Raising a lower bound a few operators at a time: 7 electrons in 6 orbitals of the radical [NH]OCl

The radical ClHNO (SMILES [NH]OCl). Bond lengths in Å: N–O 1.23; O–Cl 1.90. We keep 7 electrons in 6 localized ROHF/cc-pVDZ orbitals of the doublet, and freeze the other 26. Filled in the mean field: 1 = s(Cl), 2 = p(Cl), 3 = p′(Cl). Half filled: 4 = σ*(N–O–Cl). Empty: 5 = outer hybrid(Cl), 6 = outer hybrid′(Cl). Outer orbitals lie beyond the valence shells.

Let a_p and b_p remove an up and a down electron from orbital p, and E_pq = a_p†a_q + b_p†b_q. Then H = Σ h_pq E_pq + ½ Σ (pq|rs) (E_pq E_rs − δ_qr E_ps) is defined by these rounded integrals, with h_pq = h_qp and (pq|rs) = (qp|rs) = (rs|pq). Any others are set to zero. That can drop small repulsion integrals, apart from their mean field, which we add to h. With that and the rounding, this H is only a model of the active space. Energies are in millihartree.
h11 = −3846, h22 = −3183, h33 = −3174, h44 = −2429, h55 = −2060, h66 = −2061, h14 = 24, h25 = 391, h26 = 313, h34 = −66, h35 = −316, h36 = 392, h46 = −1, h56 = −2
(11|11) = 589, (11|22) = 529, (11|33) = 527, (11|44) = 376, (11|55) = 460, (11|66) = 461, (22|22) = 528, (22|33) = 468, (22|44) = 348, (22|55) = 443, (22|66) = 435, (33|33) = 525, (33|44) = 348, (33|55) = 433, (33|66) = 443, (44|44) = 395, (44|55) = 325, (44|66) = 326, (55|55) = 432, (55|66) = 391, (66|66) = 433
(12|12) = 114, (13|13) = 114, (14|14) = 59, (15|15) = 35, (16|16) = 35, (23|23) = 29, (24|24) = 16, (25|25) = 55, (26|26) = 39, (34|34) = 18, (35|35) = 39, (36|36) = 55, (45|45) = 20, (46|46) = 20, (56|56) = 21
(11|14) = −24, (11|25) = −80, (11|26) = −63, (11|34) = 16, (11|35) = 64, (11|36) = −80, (22|25) = −77, (22|26) = −61, (22|34) = 12, (22|35) = 54, (22|36) = −68, (22|56) = 21, (33|25) = −68, (33|26) = −54, (33|34) = 15, (33|35) = 61, (33|36) = −77, (33|56) = −20, (44|14) = 18, (44|25) = −47, (44|26) = −38, (44|35) = 38, (44|36) = −47, (55|14) = 17, (55|15) = 8, (55|23) = −20, (55|25) = −67, (55|26) = −48, (55|34) = 12, (55|35) = 54, (55|36) = −61, (55|45) = 6, (66|13) = 6, (66|14) = 17, (66|23) = 21, (66|25) = −61, (66|26) = −53, (66|34) = 12, (66|35) = 48, (66|36) = −68
(12|15) = −24, (12|16) = −19, (12|24) = 8, (12|35) = −7, (12|45) = −28, (12|46) = −23, (13|14) = 6, (13|15) = 19, (13|16) = −24, (13|25) = −7, (13|34) = 9, (13|45) = 22, (13|46) = −28, (14|25) = −26, (14|26) = −20, (14|35) = 20, (14|36) = −25, (15|24) = −14, (15|34) = 11, (15|45) = 15, (16|24) = −11, (16|34) = −14, (16|46) = 15, (24|45) = −6, (25|26) = 35, (25|35) = −35, (25|36) = 33, (26|35) = −17, (26|36) = 35, (34|46) = −7, (35|36) = −34

E₀ is the lowest energy of this finite-basis H for 7 electrons with total spin 1/2. ⟨H⟩ is linear in the moments γ_pq = ⟨E_pq⟩ and Γ(pq|rs) = ⟨E_pq E_rs⟩ − δ_qr γ_ps, the spin-free one- and two-electron reduced density matrices (RDMs). As H is real, we can take the state to be real, with γ_pq = γ_qp and Γ(pq|rs) = Γ(rs|pq) = Γ(qp|sr). Minimizing ⟨H⟩ over all values of the moments that meet a chosen set of necessary conditions is a semidefinite program, and gives a lower bound (the variational 2-RDM method, or bootstrap).

Our operators are the excitations E_pq, the triplet excitations M_pq = √6 b_p†a_q, the singlet pairs S_pq = b_q a_p + b_p a_q, the triplet pairs T_pq = √6 a_q a_p, the hole pairs S† and T†, and c_p = √2 a_p and c†. The square roots only clear fractions. Averaging a state over all directions of its spin leaves γ and Γ unchanged, so we always do so, for trial states too. Then γ and Γ determine the averages of our operators' products. Normal ordering gives
⟨E_pq†E_rs⟩ = δ_pr γ_qs + Γ(qp|rs)
⟨M_pq†M_rs⟩ = 3δ_pr γ_qs − Γ(qp|rs) − 2Γ(qs|rp)
⟨S_pq†S_rs⟩ = Γ(pr|qs) + Γ(ps|qr)
⟨T_pq†T_rs⟩ = Γ(pr|qs) − Γ(ps|qr)
For holes, add 2δ_pq w_rs + 2δ_rs w_pq − δ_ps w_rq − δ_rq w_ps to each Γ(pq|rs), where w = δ − γ.

The N-representability conditions that we impose are:
- Sum rules, two for the number of electrons and one for the total spin: Σ γ_pp = 7, Σ_r Γ(pq|rr) = 6γ_pq and Σ Γ(pq|qp) = −12.
- Box bounds: 0 ≤ γ_pp ≤ 2, 0 ≤ Γ(pp|qq) ≤ 4, and any other γ is within ±1 and Γ within ±2.
- ⟨A†A⟩ ≥ 0 for each single operator A above.
- The square O†O has ⟨O†O⟩ ≥ 0 for every real combination O of the operators in a chosen basis, so that their moment matrix ⟨A†B⟩ is positive semidefinite. It has a block for each type of operator, and the constant 1 counts as type E. Complete blocks give the P (S, T), Q (S†, T†) and G (E, M) conditions.

This H is small enough to diagonalize, so we do that first. To make a trial state, we take the main kets of the exact lowest state, and optimize and round their amplitudes. This trial state, which we don't normalize, gives an upper bound. In its kets, pq creates the singlet pair a_p†b_q† + a_q†b_p†, pp creates a_p†b_p†, and a lone p creates a_p†.
ψ = 500|11 22 33 4⟩ − 14|11 22 66 4⟩ − 14|11 33 55 4⟩ − 10|11 22 55 4⟩ − 10|11 33 66 4⟩ + 9|11 22 56 4⟩ − 9|11 23 55 4⟩ + 9|11 23 66 4⟩ − 9|11 33 56 4⟩ − 8|11 25 36 4⟩ + 6|12 33 44 5⟩ + 6|13 22 44 6⟩ + 5|12 33 44 6⟩ − 5|13 22 44 5⟩ − 5|22 33 55 4⟩ − 5|22 33 66 4⟩ + 4|11 26 35 4⟩ − 3|11 22 46 3⟩ − 3|11 33 45 2⟩ + 3|22 33 55 1⟩ + 3|22 33 66 1⟩
Its energy is U ≈ −13575.578, and its correlation energy, counted from its first ket, is 15.6. The orbitals hold 2.00, 1.99, 1.99, 1.00, 0.01 and 0.01 electrons. By the gap we mean U minus the lower bound, and by a gain or loss a rise or fall of the lower bound. We also solve with complete blocks beforehand, and use that bound and E₀ to judge our progress and decide when to stop.

We start from 93 operators, and add 6 by a quick search that, after each solve, takes the candidate with the highest estimated gain per operator. That gives this basis:
Complete blocks: c, c†
Block E: all but E12, E15, E16, E24, E31, E34, E42, E43, E45, E46, E51, E54, E61 and E64
Block M: all but M12, M13, M15, M16, M21, M24, M31, M34, M42, M43, M46, M51, M54, M61 and M64
Block S: all but S12, S13, S16, S24, S34, S45 and S46
Block S†: all but S12†, S13†, S15†, S16†, S24†, S45† and S46†
Block T: T14, T23, T25, T26, T35, T36, T56
Block T†: T13†, T14†, T23†, T25†, T26†, T35†, T36†, T56†
The bound is then −13585.03.

At each step we look for single operators or small groups that would rule out the current minimizer, and shortlist them, mainly by cheap estimates that use ψ. We try each candidate by solving again, and keep the one that raises the bound most per operator. Those that we show or work through are picked afterwards: the winner, and a sample that favours large gains and violations. Choices are made before rounding, and ties or very near ties are broken arbitrarily. Gains, losses and computed bounds follow from the rounded gaps, so a very small gain or loss shows as zero. Moments, matrix entries, weights and other diagnostics are each rounded from unrounded values, so they can disagree in the last digits, or show as zero when small. Numbers are computed in floating point unless they are called proved. Proved bounds are rounded outwards, and the windows between them come from the printed numbers, as do percentages. By the minimizer we mean the optimal moments, taken near their analytic centre if they aren't unique.

The dual solution is a certificate: it writes ⟨H⟩ as the bound plus nonnegative terms, such as weighted squares. A term's slack is its value in ψ, so the slacks add up to the gap and show where the bound, or ψ, falls short. In a tight certificate, an operator's square can therefore have a large weight only if the operator nearly annihilates ψ. A certificate's split into squares isn't unique, so squares that we quote in different places can come from different splits. If a square averages to −v at the minimizer, forcing it up to zero should raise the bound by about kv²/2, where k is its stiffness. A new operator often gains more than that, since it allows other squares too. One extra solve gives the stiffness of every square: 1/k = gᵀ(∇²Φ)⁻¹g, where g is the gradient of that average with respect to the independent moments, and Φ = −μ Σ log det is the interior-point solver's barrier, summed over the blocks and scalar inequalities, at the central path's point with μ = gap/200.

Step 1. The gap is 9.45. We try 24 candidates, and show 9.
Terms with most slack, taking at most one from each block: the square of M36 + 0.91 M25 − 0.53 M35 + 0.53 M26 + … with weight 44 has 1.7; the square of E25 − 0.95 E13 + 0.84 E36 + 0.99 + … with weight 77 has 1.2; the square of S15 + 0.08 S55 − 0.08 S23 + … with weight 43 has 0.9.
(a) The minimizer has Γ(12|53) = 0.16 (0.00 in ψ; coefficient −14 in ⟨H⟩, counting every term with this moment), γ22 = 1.98, γ55 = 0.01, Γ(12|21) = −1.98 and Γ(35|53) = −0.01. For O = E12 − E35,
⟨O†O⟩ = [γ22 + Γ(12|21)] + [γ55 + Γ(35|53)] − 2Γ(12|53) = 0.00 + 0.00 − 0.32 = −0.32, against 0.006 in ψ.
Adding E12 would give the enlarged matrix the lowest eigenvalue −0.16, whose eigenvector's square has stiffness 460, which suggests a gain of 5.9. It gains 1.97.
(b) The minimizer has Γ(12|53) = 0.16 (0.00 in ψ; coefficient −14 in ⟨H⟩). For A = S15† and B = S23†,
⟨A†A⟩ = 2 − γ11 − γ55 + Γ(11|55) + Γ(15|51) = 0.01
⟨A†B⟩ = Γ(12|53) + Γ(13|52) = 0.16, ⟨B†B⟩ = 2 − γ22 − γ33 + Γ(22|33) + Γ(23|32) = 0.01
So O = A − B has ⟨O†O⟩ = −0.30, against 0.004 in ψ.
Adding S15† would give eigenvalue −0.15 and stiffness 100, so we expect 1.1. It gains 1.80.
Gains from other candidates: E24 → 0.00; E46 → 0.17; E64 → 0.00; M13 → 1.85; M46 → 0.00; S46 → 0.00; T15† → 1.80.
We keep E12, which moves an electron from p(Cl) to s(Cl). Since E12 puts an electron into the nearly full s(Cl), it nearly annihilates ψ, and its square averages to only 0.0019 there. The new certificate has E12 in the square of E12 − 0.32 E35 − 0.28 E21 + 0.14 E32 + …, with weight 21, and its cross terms with E12 supply −13 of the coefficient −14 of Γ(12|53) in ⟨H⟩.

Step 2. The gap is 7.48. We try 24 candidates, and show 11.
Slack in each block or other part of the certificate, leaving out any that rounds to zero: single operators 0.1, E 2.3, M 3.0, S 0.3, S† 0.8, T 0.5, T† 0.1, c 0.2, c† 0.2.
(a) The minimizer has Γ(46|66) = 0.12 (0.00 in ψ; coefficient 0 in ⟨H⟩), γ66 = 0.01, Γ(44|66) = 0.02, Γ(46|64) = −0.01 and Γ(66|66) = 0.01. For O = M46 + M66,
⟨O†O⟩ = [3γ66 − 2Γ(44|66) − Γ(46|64)] + [3γ66 − 3Γ(66|66)] − 6Γ(46|66) = 0.00 + 0.00 − 0.72 = −0.72, against 0.021 in ψ.
Adding M46 would give eigenvalue −0.46 and stiffness 0.0038, so we expect less than 0.01. It gains 0.00. The new minimizer satisfies this square mainly by moving Γ(46|66) from 0.12 to 0.00.
(b) The minimizer has Γ(13|25) = 0.10 (0.00 in ψ; coefficient −14 in ⟨H⟩), γ11 = 2.00, γ55 = 0.01, Γ(13|31) = −1.98 and Γ(25|52) = 0.00. For O = E25 − E31,
⟨O†O⟩ = [γ55 + Γ(25|52)] + [γ11 + Γ(13|31)] − 2Γ(13|25) = 0.010 + 0.020 − 0.200 = −0.170, against 0.014 in ψ.
Adding E31 would give eigenvalue −0.10 and stiffness 420, so we expect 2.1. It gains 1.21.
Gains from other candidates: E34 → 0.02; E54 → 0.00; M15 → 0.05; M54 → 0.10; S34 → 0.22; S46 → 0.00; S13† → 0.05; S15† → 0.03; T24† → 0.00.
We keep E31, which moves an electron from s(Cl) to p′(Cl). Since E31 puts an electron into the nearly full p′(Cl), it nearly annihilates ψ, and its square averages to only 0.0077 there. The new certificate has E31 in the square of E31 − 0.85 E25 + 0.85 E14 + 1.09 + …, with weight 7.9, and its cross terms with E31 supply −13 of the coefficient −14 of Γ(13|25) in ⟨H⟩.

Step 3. The gap is 6.27. We try 24 candidates, and show 11.
Terms with most slack: the square of M36 + 0.92 M25 − 0.6 M14 − 0.57 M11 + … with weight 42 has 1.3; the square of E25 + 0.92 E36 − 0.75 E35 + 0.75 E26 + … with weight 149 has 0.9; the square of S11† + 0.93 S14† + 0.16 S22† + 0.15 S33† + … with weight 165 has 0.7.
(a) The minimizer has Γ(46|66) = 0.12 (0.00 in ψ; coefficient 0 in ⟨H⟩), γ66 = 0.01, Γ(46|64) = −0.01 and Γ(66|66) = 0.01. For O = E46 − 0.9 E66,
⟨O†O⟩ = [γ66 + Γ(46|64)] + 0.81[γ66 + Γ(66|66)] − 1.8Γ(46|66) = 0.00 + 0.02 − 0.22 = −0.20, against 0.013 in ψ.
Adding E46 would give eigenvalue −0.19 and stiffness 0.022, so we expect less than 0.01. It gains 0.20.
(b) The minimizer has γ46 = 0.10 (0.00 in ψ; coefficient −2 in ⟨H⟩). For A = T14† and B = T16†,
⟨A†A⟩ = 6 − 3γ11 − 3γ44 + Γ(11|44) − Γ(14|41) = 0.00
⟨A†B⟩ = −3γ46 + Γ(11|46) − Γ(14|61) = −0.18, ⟨B†B⟩ = 6 − 3γ11 − 3γ66 + Γ(11|66) − Γ(16|61) = 0.00
So O = A + B has ⟨O†O⟩ = −0.36, against 0.004 in ψ.
Adding T16† would give eigenvalue −0.18 and stiffness 0.0088, so we expect less than 0.01. It gains 0.00.
Gains from other candidates: E15 → 0.02; E34 → 0.01; E54 → 0.00; M43 → 0.02; M46 → 0.00; M54 → 0.08; S34 → 0.17; S46 → 0.00; S15† → 0.03.
We keep E46, which moves an electron from outer hybrid′(Cl) to σ*(N–O–Cl).

Step 4. The gap is 6.07. We try 24 candidates, and show 11.
(a) The minimizer has Γ(34|66) = 0.083 (0.00 in ψ; coefficient 24 in ⟨H⟩), γ66 = 0.010, Γ(33|66) = 0.00, Γ(36|63) = 0.00, Γ(36|64) = 0.00, Γ(44|66) = 0.01 and Γ(46|64) = 0.00. For O = M46 + 0.9 M36,
⟨O†O⟩ = [3γ66 − 2Γ(44|66) − Γ(46|64)] + 0.81[3γ66 − 2Γ(33|66) − Γ(36|63)] − 1.8[2Γ(34|66) + Γ(36|64)] = 0.01 + 0.02 − 0.30 = −0.27, against 0.018 in ψ.
Adding M46 would give eigenvalue −0.28 and stiffness 0.0047, so we expect less than 0.01. It gains 0.04.
(b) The minimizer has Γ(11|45) = 0.08 (0.00 in ψ; coefficient 0 in ⟨H⟩), Γ(22|45) = −0.08 (0.00 in ψ; coefficient 0 in ⟨H⟩), γ11 = 2.00, γ22 = 1.99, γ55 = 0.01, Γ(11|11) = 2.00, Γ(11|22) = 3.97, Γ(22|22) = 1.98 and Γ(45|54) = −0.01. For O = E45 − 0.7 E11 + 0.7 E22,
⟨O†O⟩ = [γ55 + Γ(45|54)] + 0.49[γ11 + Γ(11|11)] + 0.49[γ22 + Γ(22|22)] − 1.4Γ(11|45) + 1.4Γ(22|45) − 0.98Γ(11|22) = 0.00 + 1.96 + 1.95 − 0.11 − 0.11 − 3.89 = −0.20, against 0.009 in ψ.
Adding E45 would give eigenvalue −0.12 and stiffness 0.16, so we expect less than 0.01. It gains 0.42.
(c) The minimizer has Γ(11|15) = 0.060 (0.00 in ψ; coefficient 0 in ⟨H⟩), γ15 = −0.027 (0.000 in ψ; coefficient 0 in ⟨H⟩), γ11 = 1.996, Γ(11|55) = 0.02 and Γ(15|51) = −0.01. For O = S11† − S15†,
⟨O†O⟩ = [4 − 4γ11 + 2Γ(11|11)] + [2 − γ11 − γ55 + Γ(11|55) + Γ(15|51)] − 2[2Γ(11|15) − 2γ15] = 0.02 + 0.00 − 0.35 = −0.33, against 0.002 in ψ.
Adding S15† would give eigenvalue −0.18 and stiffness 2.7, so we expect 0.04. It gains 0.03. The new minimizer satisfies this square mainly by moving Γ(11|15) from 0.060 to −0.007.
Gains from other candidates: E64 → 0.07; M15 → 0.05; M24 → 0.00; M34 → 0.02; S34 → 0.07; S46 → 0.00; S46† → 0.11; T34 → 0.09.
We keep E45, which moves an electron from outer hybrid(Cl) to σ*(N–O–Cl).

Step 5. The gap is 5.65. We try 24 candidates, and show 7.
(a) The minimizer has Γ(11|15) = 0.061 (0.00 in ψ; coefficient 0 in ⟨H⟩), γ11 = 1.996, γ15 = −0.005, γ55 = 0.01, Γ(11|11) = 2.00, Γ(11|55) = 0.02 and Γ(15|51) = −0.01. For O = S11† − S15†,
⟨O†O⟩ = [4 − 4γ11 + 2Γ(11|11)] + [2 − γ11 − γ55 + Γ(11|55) + Γ(15|51)] − 2[2Γ(11|15) − 2γ15] = 0.02 + 0.00 − 0.26 = −0.24, against 0.002 in ψ.
Adding S15† would give eigenvalue −0.13 and stiffness 2.8, so we expect 0.02. It gains 0.01. The new minimizer satisfies this square mainly by moving Γ(11|15) from 0.061 to 0.002.
(b) The minimizer has Γ(34|66) = 0.09 (0.00 in ψ; coefficient 24 in ⟨H⟩), γ44 = 1.01, γ66 = 0.01, Γ(34|43) = −1.01 and Γ(66|66) = 0.01. For O = E34 − 0.9 E66,
⟨O†O⟩ = [γ44 + Γ(34|43)] + 0.81[γ66 + Γ(66|66)] − 1.8Γ(34|66) = 0.000 + 0.016 − 0.162 = −0.146, against 0.013 in ψ.
Adding E34 would give eigenvalue −0.12 and stiffness 0.018, so we expect less than 0.01. It gains 0.20.
Gains from other candidates: E15 → 0.02; M15 → 0.07; M43 → 0.04; S34 → 0.02; S46 → 0.00.
We keep E34, which moves an electron from σ*(N–O–Cl) to p′(Cl).

Step 6. The gap is 5.45. We try 24 candidates, and show 8.
Slack by part: single operators 0.2, E 1.5, M 2.3, S 0.3, S† 0.8, T 0.3, T† 0.1.
(a) The minimizer has Γ(34|46) = 0.07 (0.01 in ψ; coefficient −14 in ⟨H⟩) and Γ(34|43) = −1.005 (−0.997 in ψ; coefficient 18 in ⟨H⟩). For A = E34, B = E64 and C = E11,
⟨A†A⟩ = γ44 + Γ(34|43) = 0.0023
⟨A†B⟩ = Γ(34|46) = 0.067, ⟨B†B⟩ = γ44 + Γ(46|64) = 1.01
⟨A†C⟩ = Γ(11|34) = 0.07, ⟨B†C⟩ = Γ(11|46) = 0.00, ⟨C†C⟩ = γ11 + Γ(11|11) = 3.99
So O = A − 0.07B − 0.02C has ⟨O†O⟩ = −0.0033, against 0.0095 in ψ.
Adding E64 would give eigenvalue −0.0051 and stiffness 2000, so we expect 0.03. It gains 0.08.
(b) The minimizer has Γ(24|66) = 0.089 (0.00 in ψ; coefficient 0 in ⟨H⟩), γ66 = 0.009, Γ(22|66) = 0.01, Γ(26|62) = 0.00, Γ(26|64) = 0.00, Γ(44|66) = 0.01 and Γ(46|64) = 0.00. For O = M26 + M46,
⟨O†O⟩ = [3γ66 − 2Γ(22|66) − Γ(26|62)] + [3γ66 − 2Γ(44|66) − Γ(46|64)] − 2[2Γ(24|66) + Γ(26|64)] = 0.01 + 0.01 − 0.36 = −0.34, against 0.019 in ψ.
Adding M46 would give eigenvalue −0.18 and stiffness 0.0046, so we expect less than 0.01. It gains 0.02.
(c) The minimizer has γ44 = 1.01, Γ(24|42) = −1.01 and Γ(66|66) = 0.01. For O = E24 − 0.9 E66,
⟨O†O⟩ = [γ44 + Γ(24|42)] + 0.81[γ66 + Γ(66|66)] − 1.8Γ(24|66) = 0.000 + 0.015 − 0.160 = −0.145, against 0.013 in ψ.
Adding E24 would give eigenvalue −0.12 and stiffness 0.016, so we expect less than 0.01. It gains 0.18.
Gains from other candidates: E43 → 0.14; M15 → 0.07; S13† → 0.11; S15† → 0.02; T45† → 0.01.
We keep E24, which moves an electron from σ*(N–O–Cl) to p(Cl). The new certificate has E24 in the square of E12 − 0.55 E45 − 0.43 E24 − 0.22 E21 + …, with weight 115, and its cross terms with E24 supply 22 of the coefficient 48 of γ14 in ⟨H⟩.

Step 7. The gap is 5.27. We try 24 candidates, and show 4.
The off-diagonal moments that lower the minimizer's energy most, relative to ψ, are γ36 = 0.002 (0.006 in ψ; coefficient 784 in ⟨H⟩), γ34 = 0.018 (0.000 in ψ; coefficient −132 in ⟨H⟩) and Γ(15|15) = −0.053 (−0.020 in ψ; coefficient 35 in ⟨H⟩).
Gains from some candidates: E43 → 0.13; E64 → 0.11; S15† → 0.02; S24† → 0.06.
A larger group can help where its members can't. So when progress is slow, we may also add many of a block's operators at once, and repeatedly drop those that the certificate needs least. Of the groups along the way that are small enough for one step (never over 14) and keep over 15% of the gain that the pruning starts with, we take the one that gains most per operator. Blocks that are hardly violated or lack fewer than four operators are left out. A dash means that the operators added gain too little to be worth pruning, or that pruning left no such group.
block | lowest eigenvalue if complete | missing operators | gain from all | group left by pruning | its gain | per operator
E | −0.10 | 8 | 1.10 | E15, E16, E42, E43, E51, E61 | 0.86 | 0.14
M | −0.22 | 15 | 0.99 | M15, M16, M42, M43, M51, M61 | 0.70 | 0.12
S | −0.045 | 7 | 0.12 | – | – | –
S† | −0.13 | 7 | 1.45 | S12†, S13†, S45†, S46† | 1.24 | 0.31
T | −0.035 | 8 | 0.03 | – | – | –
T† | −0.040 | 7 | 0.14 | – | – | –
We keep S12†, S13†, S45† and S46†.

Step 8. The gap is 4.03. We try 25 candidates, and show 9.
Slack by part: single operators 0.11, E 1.04, M 1.33, S 0.35, S† 0.75, T 0.42, T† 0.03.
Terms with most slack: the square of M11 − 0.77 M66 − 0.74 M55 + 0.47 M14 + … with weight 46 has 0.6; the square of E25 + 0.89 E36 + 0.73 E26 + 0.75 + … with weight 153 has 0.40; the square of S11† + 0.68 S14† + 0.21 S22† + 0.19 S33† + … with weight 155 has 0.35.
(a) The minimizer has Γ(14|22) = −0.010 (0.000 in ψ; coefficient 0 in ⟨H⟩) and Γ(24|45) = 0.05 (0.01 in ψ; coefficient −12 in ⟨H⟩). For A = S24†, B = S12† and C = S45†,
⟨A†A⟩ = 2 − γ22 − γ44 + Γ(22|44) + Γ(24|42) = 0
⟨A†B⟩ = −γ14 + Γ(12|24) + Γ(14|22) = −0.0009, ⟨B†B⟩ = 2 − γ11 − γ22 + Γ(11|22) + Γ(12|21) = 0.003
⟨A†C⟩ = −γ25 + Γ(24|45) + Γ(25|44) = 0.050, ⟨B†C⟩ = Γ(14|25) + Γ(15|24) = 0.047, ⟨C†C⟩ = 2 − γ44 − γ55 + Γ(44|55) + Γ(45|54) = 0.99
So O = A + 0.6B − 0.1C has ⟨O†O⟩ = −0.0057, against 0.010 in ψ.
Adding S24† would give eigenvalue −0.0089 and stiffness 350, so we expect 0.01. It gains 0.13.
(b) The minimizer has Γ(24|45) = 0.05 (0.01 in ψ; coefficient −12 in ⟨H⟩) and Γ(12|54) = 0.0031 (0.0015 in ψ; coefficient −56 in ⟨H⟩). For A = E45, B = E12, C = E13 and D = E42,
⟨A†A⟩ = γ55 + Γ(45|54) = 0.0043
⟨A†B⟩ = Γ(12|54) = 0.0031, ⟨B†B⟩ = γ22 + Γ(12|21) = 0.0036
⟨A†C⟩ = Γ(13|54) = −0.0022, ⟨B†C⟩ = γ23 + Γ(12|31) = −0.0002, ⟨C†C⟩ = γ33 + Γ(13|31) = 0.004
⟨A†D⟩ = γ25 + Γ(24|45) = 0.056, ⟨B†D⟩ = Γ(12|24) = 0.002, ⟨C†D⟩ = Γ(13|24) = 0.001, ⟨D†D⟩ = γ22 + Γ(24|42) = 0.99
So O = A − 0.6B + 0.4C − 0.06D has ⟨O†O⟩ = −0.0022, against 0.0041 in ψ.
Adding E42 would give eigenvalue −0.0035 and stiffness 4100, so we expect 0.03. It gains 0.12.
Gains from other candidates: E43 → 0.05; M15 → 0.03; M34 → 0.01; M43 → 0.04; S16 → 0.00; S15† → 0.04; T34† → 0.04.
We keep S24†, which puts a singlet pair into p(Cl) and σ*(N–O–Cl).

Step 9. The gap is 3.90. We try 24 candidates, and show 10.
add | lowest eigenvector of the enlarged matrix | eigenvalue −v | eigenvector's square in ψ | k | kv²/2 | gain
E43 | 0.6 E46 + 0.3 E25 − 0.3 E12 − 0.07 E43 + … | −0.0034 | 0.0054 | 2600 | 0.02 | 0.08
E15 | 0.7 E15 + 0.5 E66 − 0.4 E11 + 0.2 E33 + … | −0.075 | 0.0023 | 3.3 | 0.01 | 0.08
E42 | 0.5 E35 − 0.5 E45 + 0.4 E32 + 0.05 E42 + … | −0.0023 | 0.0028 | 4800 | 0.01 | 0.07
M15 | 0.7 M15 + 0.7 M11 − 0.2 M66 − 0.04 M55 + … | −0.18 | 0.003 | 0.023 | <0.01 | 0.03
M16 | 0.7 M16 − 0.7 M56 + 0.2 M11 + 0.1 M66 + … | −0.12 | 0.008 | 0.0088 | <0.01 | 0.00
M43 | 0.6 M33 − 0.3 M25 + 0.3 M11 + 0.03 M43 + … | −0.0024 | 0.0052 | 2800 | 0.01 | 0.03
M54 | 0.7 M36 + 0.6 M25 − 0.3 M14 + 0.013 M54 + … | −0.00048 | 0.0045 | 12000 | <0.01 | 0.00
S16 | 0.7 S16 + 0.7 S56 − 0.2 S66 + … | −0.058 | 0.0036 | 0.0089 | <0.01 | 0.00
S15† | 0.7 S11† − 0.7 S15† + … | −0.12 | 0.001 | 2.7 | 0.02 | 0.04
T34† | 0.8 T13† + 0.4 T34† + 0.3 T23† − 0.1 T26† + … | −0.0040 | 0.0026 | 3000 | 0.02 | 0.02
We keep E43, which moves an electron from p′(Cl) to σ*(N–O–Cl).

With 12 operators added, the bound is −13579.40 and the gap is 3.82. We stop here, because little is left to gain in this way.

To judge what completing one block would gain, we can add up kv²/2 over the negative eigenvectors that it would have at the last minimizer:
block | lowest eigenvalue | Σ kv²/2 | gain
E | −0.073 | 0.01 | 0.40
M | −0.18 | <0.01 | 0.32
S | −0.051 | <0.01 | 0.04
S† | −0.12 | <0.01 | 0.08
T | −0.041 | <0.01 | 0.01
T† | −0.0056 | <0.01 | 0.25
Completing every block, which gives all of P, Q and G, would leave a gap of 3.19. Adding the T1 and T2 conditions as well, ⟨O†O + OO†⟩ ≥ 0 for every cubic O, would leave 0.656.

The sum-of-squares certificate for the conditions that we chose, rounded to rational numbers and verified in exact arithmetic, proves E₀ ≥ −13579.40. These are some of its main squares:
weight | operator | slack
255 | E25 − 0.4 E35 + 0.39 E26 + 0.49 + … | 0.23
244 | E36 + 0.34 E26 − 0.32 E35 + 0.42 + … | 0.13
235 | S11† + 0.34 S14† + 0.15 S22† + 0.15 S33† + … | 0.27
122 | E56 − 0.67 E65 + 0.63 E23 − 0.51 E32 + … | 0.12
50 | S55 + 0.93 S66 + 0.09 S44 + 0.08 S15 + … | 0.22
49 | M25 + 0.99 M36 − 0.49 M35 + 0.47 M26 + … | 0.22

With the trial state, we have proved −13579.40 ≤ E₀ ≤ −13575.57, a window of 3.83, or 25% of ψ's correlation energy. Our earlier diagonalization gave E₀ ≈ −13575.95, so the lower bound is off by 3.45 and the upper by 0.38.